Quantum bond vibrations in a C₁₄H₈ skeleton with one four-membered ring, two five-membered rings and one eight-membered ring

In a Su–Schrieffer–Heeger model without Coulomb terms, 14 π electrons in all, each of spin ½, move on 14 carbon atoms, bonded along 1–2–3–4–5–6–7–8–9–10–11–12–2, 1–4, 3–10, 9–14–13–11. The one-electron matrix h has −t on each of the 17 bonds, and each t is the coordinate of its own untruncated oscillator, with the potential (t − 1)²/κ and the quantum ω. In units of an unstrained bond's hopping, κ = 0.8 and ω = 0.1. Enclose the ground energy E, counted from the free oscillators' zero-point energy.

Bounds are rounded outwards (lower ones down, upper ones up), and both terms of a bond's energy are rounded so as to lower it. The tables' gaps come from the printed numbers.

At t = 1, det(x + h) = x²(x − 1)(x + 1)(x¹⁰ − 16x⁸ + 92x⁶ − 4x⁵ − 230x⁴ + 28x³ + 228x² − 48x − 47). The occupied Hückel levels are −2.600, −2.012, −1.769, −1.138, −1.000, −0.782, 0, which before rounding give −18.601. A Lewis structure that doubles 1–4, 2–12, 3–10, 5–6, 7–8, 9–14, 11–13, at t = 1.8, gives E ≤ −7·2.8 = −19.6.

At any geometry the electrons' energy is at least −tr|X|, with X = h − μ, and tr|X| ≤ tr(A + XA⁻¹X)/2 for every matrix A > 0. That is quadratic in the t's, so H lies above a set of softened harmonic oscillators. For μ = 0 and a diagonal A, each atom adds −A/2. A bond gains −ct², with c the mean of 1/A on its two atoms, and its ground energy is −c/(1 − κc) + (ω/2)(√(1 − κc) − 1).
A = 2.4, as in McClelland's bound, gives E ≥ −14·1.2 − 17(0.625 + 0.0092) = −27.5814. Better, take A = 2.2 on the eight atoms with two bonds and 2.6 on the six atoms with three bonds:
four bonds of type 2–2: c = 5/11, 1 − κc = 7/11, energy −0.7143 − 0.0102
eight bonds of type 2–3: c = 60/143, 1 − κc = 95/143, energy −0.6316 − 0.0093
five bonds of type 3–3: c = 5/13, 1 − κc = 9/13, energy −0.5556 − 0.0084
So E ≥ −(8·2.2 + 6·2.6)/2 − 4·0.7245 − 8·0.6409 − 5·0.564 = −27.4452.

From above, relaxing the bonds to t = 1 + κp, with p the bond order, moves the levels to −3.66, −2.85, −2.63, −1.69, −1.54, −1.20, −0.34, at an elastic cost of 4.679. From the unrounded levels, that determinant gives E ≤ −23.132, and mixing in states with one phonon and one electron–hole pair gives E ≤ −23.201 (30 ms). The unrounded levels' HOMO–LUMO gap goes from 0 to 0.607. The tables give upper minus lower bound relative to the upper bound's gain over Hückel, here 4.600. The choice A = |X|, with μ at the Fermi level, makes the inequality exact at one geometry. At the relaxed one its diagonal is 1.69, 2.16, 1.96, 2.14, 1.92, 1.94, 1.93, 1.92, 2.17, 2.20, 2.20, 1.86, 1.85, 1.88. The first two rows are worked above, and the last bound is a separate certificate with a full matrix A.
A | E ≥ | gap
a number | −27.5814 | 95%
by number of bonds | −27.4452 | 92%
|X| with every t ≈ 1.43 | no bound: A is singular | undefined
|X| at the relaxed geometry | no bound: the oscillators are unstable | undefined
optimized (40 ms) | −23.607 | 8.8%

The optimized A leaves frequencies of 0.13 to 0.84 times ω. Against the determinant it loses 0.475, 19% of that in the potential's minimum and 81% in zero-point energy, while the phonon admixture gains 0.069. Uncertified:
bonds | relaxed t | mean t in the lower bound
1–2 | 1.34 | 1.39
1–4 | 1.57 | 1.48
2–3 | 1.14 | 1.27
2–12 | 1.67 | 1.50
3–4 | 1.34 | 1.27
3–10 | 1.59 | 1.51
4–5 | 1.27 | 1.41
5–6 | 1.70 | 1.56
6–7 | 1.28 | 1.43
7–8 | 1.70 | 1.55
8–9 | 1.27 | 1.43
9–10 | 1.30 | 1.34
9–14 | 1.62 | 1.42
10–11 | 1.32 | 1.36
11–12 | 1.29 | 1.45
11–13 | 1.60 | 1.40
13–14 | 1.37 | 1.57

one change | range of relaxed t | E ≥, relaxed A | E ≥, optimized A | E ≤ | gap
ω = 0.03 | as above | unstable | −23.328 | −23.154 | 3.8%
ω = 0.3 | as above | unstable | −24.282 | −23.317 | 20%
ω = 0.5 | as above | unstable | −24.854 | −23.413 | 30%
ω = 1 | as above | unstable | −26.087 | −23.603 | 50%
κ = 0.1 | 1.02 to 1.08 | unstable | −19.318 | −19.166 | 27%
κ = 0.2 | 1.04 to 1.17 | unstable | −19.947 | −19.733 | 19%
κ = 0.3 | 1.06 to 1.25 | unstable | −20.563 | −20.303 | 15%
κ = 1.2 | 1.20 to 2.07 | unstable | −26.079 | −25.593 | 7.0%
κ = 1.5 | 1.25 to 2.36 | unstable | −27.968 | −27.434 | 6.0%